He⁺ at 2 bohr from a hard wall, m = 2: a two-sided bound from Temple's inequality, and the terms that raise the lower bound

An electron moves at distance r from a nucleus of charge 2 fixed at the origin. A hard wall confines it to z ≥ −2. E is the lowest level with angular momentum 2 about the z axis. In atomic units
  H = −∇²/2 + V, with V = −2/r.
The task is to bound E from both sides, without a basis set. Proved bounds are rounded outwards at each step, starting from unrounded values. The window and the final percentages come from the printed energies, and a number after “at most” is rounded up.

The configurations are |z| ≤ r with z ≥ −2. The lowest state is unique and has no nodes beyond those that its symmetry forces, so it is χ times a function of r and z, where χ = (x + iy)². As ∇²χ = 0, ∇²(χf) = χΔf, where Δf = ∇²f + 2∇χ·∇f/χ. Then
  |∇r|² = 1, |∇z|² = 1, ∇r·∇z = z/r, Δr = 6/r, Δz = 0.

Let E₁ be the next level among states of this form, or the start of their continuum if there is none. On these states (H − E)(H − E₁) ≥ 0, as no level lies between. For a trial state with mean ⟨H⟩ < E₁ and variance σ² = ⟨H²⟩ − ⟨H⟩², that gives
  ⟨H⟩ − σ²/(E₁ − ⟨H⟩) ≤ E ≤ ⟨H⟩ (Temple's inequality).
E₁ may be replaced by a proved lower bound that is still above ⟨H⟩, but not by a variational estimate, which is too high. So first bound E₁ from below.

Leaving out the wall can only lower each level. What is left is K = −∇²/2 − 2/r. This is hydrogen-like, with levels −2/n², and among all states with this angular momentum about the axis there is one with n = 3 below those with n = 4. This proves E₁ ≥ −0.125.

So use E₁ ≥ −0.125. Now take ψ = χwP exp(−S), where w = 2 + z vanishes on the wall. For any function g,
  H(χg exp(−S)) = χ(Wg + ∇S·∇g − Δg/2) exp(−S), with W = V + ΔS/2 − |∇S|²/2.
The variance is the mean square of Hψ/ψ − ⟨H⟩, the deviation of the local energy. Each round shows how much of it lies in a few regions, but chooses its term by scanning a fixed list of 18 terms for P and 1 for S. A constant in a denominator is tried at two values, and the better is used. Terms are ranked by the lower bound that they give. The best term, one of the next four, the one with the lowest ⟨H⟩ and a few drawn at random are shortlisted and optimized more thoroughly, and the best of them is kept. A large variational calculation, which is no part of the proof, is done first to set the regions and the constants, to measure gains and to judge when to stop.
The tables below are only computed. Those of the shortlists use unrounded values, and leave out near-ties with the best. For each state that is kept, P is optimized again after S is rounded, and ⟨H⟩ and σ² are enclosed by quadrature with rigorous error bounds.

Start with S = 0.5r and P = 1.
Then ⟨H⟩ ≈ −0.16025 and σ² ≤ 0.00141. Temple's correction is at most 0.00141/0.0352 ≤ 0.0401, which proves −0.2004 ≤ E ≤ −0.1602.

Round 1. Of four regions, which may overlap, those with the most variance are:
  region | probability | share of σ² | mean deviation there
  r < 3 | 2% | 29% | −0.14
  r > 9.3 | 31% | 12% | 0.021
  z < −0.28 | 2% | 47% | −0.13
With all the parameters optimized again for each shortlisted term:
  term | its coefficient | ⟨H⟩ | σ² | lower bound
  z² in P | no gain (meaning under about 1% of what is left to gain)
  1/(5 + r + z) in P | −46 | −0.17326 | 4.90×10⁻⁴ | −0.1834
  rz in P | −0.0028 | −0.16189 | 0.00135 | −0.1984
  z in S | 0.13 | −0.17324 | 7.76×10⁻⁴ | −0.1893
Keep 1/(5 + r + z) in P. Rounded, S = 0.45r and P = 1 − 50/(5 + r + z).
Then ⟨H⟩ ≈ −0.17286 and σ² ≤ 5.06×10⁻⁴. Temple's correction is at most 5.06×10⁻⁴/0.0478 ≤ 0.0106, which proves −0.1835 ≤ E ≤ −0.1728.

Round 2. Of four regions, which may overlap, those with the most variance are:
  region | probability | share of σ² | mean deviation there
  r < 3 | 5% | 36% | −0.043
  r > 9.3 | 16% | 12% | 0.018
  z < −0.28 | 6% | 64% | −0.030
With all the parameters optimized again for each shortlisted term:
  term | its coefficient | ⟨H⟩ | σ² | lower bound
  1/(3 + r) in P | 22 | −0.17365 | 4.51×10⁻⁴ | −0.1829
  z/(10 + r) in P | −0.86 | −0.17408 | 4.00×10⁻⁴ | −0.1822
  1/(20 + r + z) in P | −110 | −0.17272 | 4.33×10⁻⁴ | −0.1818
  1/(2 + r − z) in P | −0.56 | −0.17341 | 4.74×10⁻⁴ | −0.1832
Keep 1/(20 + r + z) in P, although z/(10 + r) in P gives a lower ⟨H⟩. Rounded, S = 0.44r and P = 1 + 70/(5 + r + z) − 120/(20 + r + z).
Then ⟨H⟩ ≈ −0.173191 and σ² ≤ 4.20×10⁻⁴. Temple's correction is at most 4.20×10⁻⁴/0.0481 ≤ 0.00874, which proves −0.18194 ≤ E ≤ −0.17319.

Round 3. Of four regions, which may overlap, those with the most variance are:
  region | probability | share of σ² | mean deviation there
  r < 3 | 6% | 27% | −0.018
  r > 9.3 | 17% | 22% | 0.022
  z < −0.28 | 7% | 49% | −0.007
With all the parameters optimized again for each shortlisted term:
  term | its coefficient | ⟨H⟩ | σ² | lower bound
  z/(3 + r) in P | −6.4 | −0.17425 | 3.10×10⁻⁴ | −0.1805
  z⁴ in P | no gain
  r² in P | −0.0011 | −0.17332 | 3.90×10⁻⁴ | −0.1814
Keep z/(3 + r) in P. Rounded, S = 0.41r and P = 1 − 440/(5 + r + z) + 650/(20 + r + z) − 6z/(3 + r).
Then ⟨H⟩ ≈ −0.174135 and σ² ≤ 3.16×10⁻⁴. Temple's correction is at most 3.16×10⁻⁴/0.0491 ≤ 0.00644, which proves −0.18058 ≤ E ≤ −0.17413.

Round 4. Of four regions, which may overlap, those with the most variance are:
  region | probability | share of σ² | mean deviation there
  r < 3 | 6% | 35% | −0.022
  z < −0.28 | 7% | 61% | −0.009
  z > 5 | 13% | 21% | 0.020
With all the parameters optimized again for each shortlisted term:
  term | its coefficient | ⟨H⟩ | σ² | lower bound
  rz² in P | −0.00040 | −0.174242 | 3.00×10⁻⁴ | −0.18033
  z in S | 0.18 | −0.175196 | 1.36×10⁻⁴ | −0.17790
  rz in P | −0.0031 | −0.174114 | 3.06×10⁻⁴ | −0.18034
  r²z² in P | −0.000076 | −0.174221 | 3.07×10⁻⁴ | −0.18045
  1/(10 + r) in P | 68 | −0.175075 | 2.48×10⁻⁴ | −0.18003
  z³/r in P | −0.0098 | −0.174465 | 2.74×10⁻⁴ | −0.18001
Keep z in S. Rounded, S = 0.45r + 0.18z and P = 1 − 73/(5 + r + z) + 70/(20 + r + z) − 5.4z/(3 + r).
Then ⟨H⟩ ≈ −0.175154 and σ² ≤ 1.39×10⁻⁴. Temple's correction is at most 1.39×10⁻⁴/0.0501 ≤ 0.00278, which proves −0.17794 ≤ E ≤ −0.17515.

Round 5. Of four regions, which may overlap, those with the most variance are:
  region | probability | share of σ² | mean deviation there
  r < 3 | 7% | 38% | −0.009
  r > 9.3 | 12% | 23% | 0.013
  z < −0.28 | 7% | 54% | −0.001
With all the parameters optimized again for each shortlisted term:
  term | its coefficient | ⟨H⟩ | σ² | lower bound
  z³ in P | −0.0013 | −0.175024 | 1.42×10⁻⁴ | −0.17785
  1/(3 + r) in P | 25 | −0.175708 | 6.57×10⁻⁵ | −0.17700
  z/(10 + r) in P | 8.4 | −0.175203 | 1.32×10⁻⁴ | −0.17783
  z in P | 5.8 | −0.175430 | 1.12×10⁻⁴ | −0.17765
  r²z in P | 0.00074 | −0.175502 | 1.08×10⁻⁴ | −0.17763
  z⁴ in P | −0.00015 | −0.175014 | 1.41×10⁻⁴ | −0.17783
Keep 1/(3 + r) in P. Rounded, S = 0.52r + 0.2z and P = 1 − 100/(5 + r + z) + 40/(20 + r + z) − 8.7z/(3 + r) + 26/(3 + r).
Then ⟨H⟩ ≈ −0.175706 and σ² ≤ 6.64×10⁻⁵. Temple's correction is at most 6.64×10⁻⁵/0.0507 ≤ 0.00131, which proves −0.17702 ≤ E ≤ −0.17570.
In one more round, the best state has a term in P whose root mean square is above the limit of 50, so stop here.

The window is 0.0013 wide, at most 0.76% of the binding energy below the continuum for this symmetry at 0. The large variational calculation gives E ≈ −0.17583 and E₁ ≤ −0.1032 (computed). So 90% of the window lies below E, and a better bound on E₁ could cut Temple's correction by at most 31%.